Certifying the spin gap of benzofuran in the Hubbard model

The molecule is C₈H₆O, with the SMILES c1ccc2occc2c1. Its nine heavy atoms, numbered in that order, have one π orbital each, and the 10 bonds are 1–2–…–9, 1–9 and 4–8. The Hamiltonian is H = −t Σ hᵢⱼ + Σ εᵢnᵢ + U Σ nᵢ↑nᵢ↓, where hᵢⱼ = Σσ (c†ᵢσ cⱼσ + h.c.) hops along a bond. Here t = 1 and U = 3, so energies are in units of t. The site energy εᵢ is −3.5 on oxygen 5, and 0 elsewhere.

For 10 π electrons in this finite lattice model, E(S) is the lowest energy with total spin S. Which spin lies lowest, and by how much?

Bounds are rounded outwards (lower ones down, upper ones up). Gaps and percentages come from the rounded numbers.

The Hückel levels are −4.059, −2.017, −1.374, −0.920, −0.632, 0.810, 1.089, 1.453 and 2.150, so 10 free electrons close a shell below a gap of 1.442. Atom by atom, the frontier orbitals are (0.04, 0.39, 0.21, −0.26, −0.10, 0.56, 0.46, −0.27, −0.37) at −0.632 and (0.05, 0.40, −0.38, −0.10, 0.15, −0.54, 0.29, 0.31, −0.44) at 0.810. The table has the first four of the five possible spins.

S | multiplets | free electrons | E(S) ≤ (Lanczos vector)
0 | 5,292 | −18.00 | −10.437
1 | 7,560 | −16.56 | −9.559
2 | 2,700 | −14.55 | −8.367
3 | 315 | −11.73 | −6.771

The trial states suggest Δ = E(1) − E(0) ≈ 0.878, but a positive lower bound on Δ needs a lower bound on E(1) above −10.437. We minimize ⟨H⟩ over moments for which ⟨A†B⟩ is a positive semidefinite matrix, and verify the dual solution in interval arithmetic. The sector enters as ⟨A†Z⟩ = 0 for Z = Σnᵢ − 10 and the total Sᶻ − S and S⁺, which annihilate a multiplet's top state. Rung 0 draws A and B from 1, cᵢσ, nᵢ, nᵢ↑nᵢ↓, cᵢ↑cᵢ↓ and the spins Sᵢ, and each later rung adds a family, all together with adjoints, spin-rotated images and i ↔ j.

rung | added | moments | seconds | E(0) ≥ | E(1) ≥ | Δ ≥ | Δ ≤
0 | – | 270 and 495 | 0.4 | −14.998 | −13.551 | −3.114 | 5.439
1 | nᵢ↓cᵢ↑ on the 9 atoms | 378 and 711 | 0.6 | −10.934 | −10.270 | 0.167 | 1.375
2 | Sᶻᵢcⱼ↑ + S⁻ᵢcⱼ↓ on the 10 bonds | 825 and 1644 | 3.9 | −10.651 | −9.850 | 0.587 | 1.092
3 | nᵢcⱼ↑ on the 10 bonds | 1541 and 3102 | 24 | −10.628 | −9.814 | 0.623 | 1.069
4 | c†ᵢσ cⱼσ′ and cᵢσ cⱼσ′ on the 10 bonds | 1974 and 4287 | 48 | −10.611 | −9.797 | 0.640 | 1.052

Rung 1 is the first to prove Δ > 0, and the last bracket is 47% as wide as the expected gap. For the other spins, rung 1 without the condition on S⁺ gives E(S) ≥ −8.926 for all S ≥ 2. So the ground state is a singlet, and these bounds put every other spin at least 0.640 higher. The differences of each rung's two lower bounds, 0.664, 0.801, 0.814 and 0.814 from rung 1 on, are only estimates. At rung 2, a rotation-invariant mixture with only ⟨S²⟩ ≥ 2 has 825 moments and gives E(1) ≥ −10.658, a loss of 0.808. Keeping Sᶻ = 1 but dropping the condition on S⁺ gives −9.855, a loss of 0.005.

Some uncertified moments at rung 4, beside the trial states', are:

moment | S = 0, optimum | S = 0, trial | S = 1, optimum | S = 1, trial
⟨Sᶻ₁⟩ | 0.000 | 0.000 | 0.045 | 0.0004
⟨Sᶻ₂⟩ | 0.000 | 0.000 | 0.129 | 0.159
⟨Sᶻ₃⟩ | 0.000 | 0.000 | 0.125 | 0.117
⟨Sᶻ₄⟩ | 0.000 | 0.000 | 0.071 | 0.049
⟨Sᶻ₅⟩ | 0.000 | 0.000 | 0.025 | 0.022
⟨Sᶻ₆⟩ | 0.000 | 0.000 | 0.252 | 0.286
⟨Sᶻ₇⟩ | 0.000 | 0.000 | 0.117 | 0.109
⟨Sᶻ₈⟩ | 0.000 | 0.000 | 0.039 | 0.042
⟨h₁₂⟩ | 1.122 | 1.113 | 1.107 | 1.126
⟨h₁₉⟩ | 1.218 | 1.241 | 0.992 | 1.027
⟨h₂₃⟩ | 1.198 | 1.228 | 0.907 | 0.816
⟨h₃₄⟩ | 1.104 | 1.087 | 1.057 | 1.131
⟨h₄₅⟩ | 0.648 | 0.641 | 0.599 | 0.558
⟨h₄₈⟩ | 1.046 | 1.089 | 0.916 | 0.902
⟨h₅₆⟩ | 0.660 | 0.649 | 0.612 | 0.577
⟨h₆₇⟩ | 1.413 | 1.457 | 0.874 | 0.827
electrons per orbital at −0.920 | 1.838 | 1.864 | 1.660 | 1.713
electrons per orbital at −0.632 | 1.782 | 1.831 | 1.264 | 1.213
electrons per orbital at 0.810 | 0.222 | 0.172 | 0.757 | 0.806
electrons per orbital at 1.089 | 0.157 | 0.136 | 0.304 | 0.268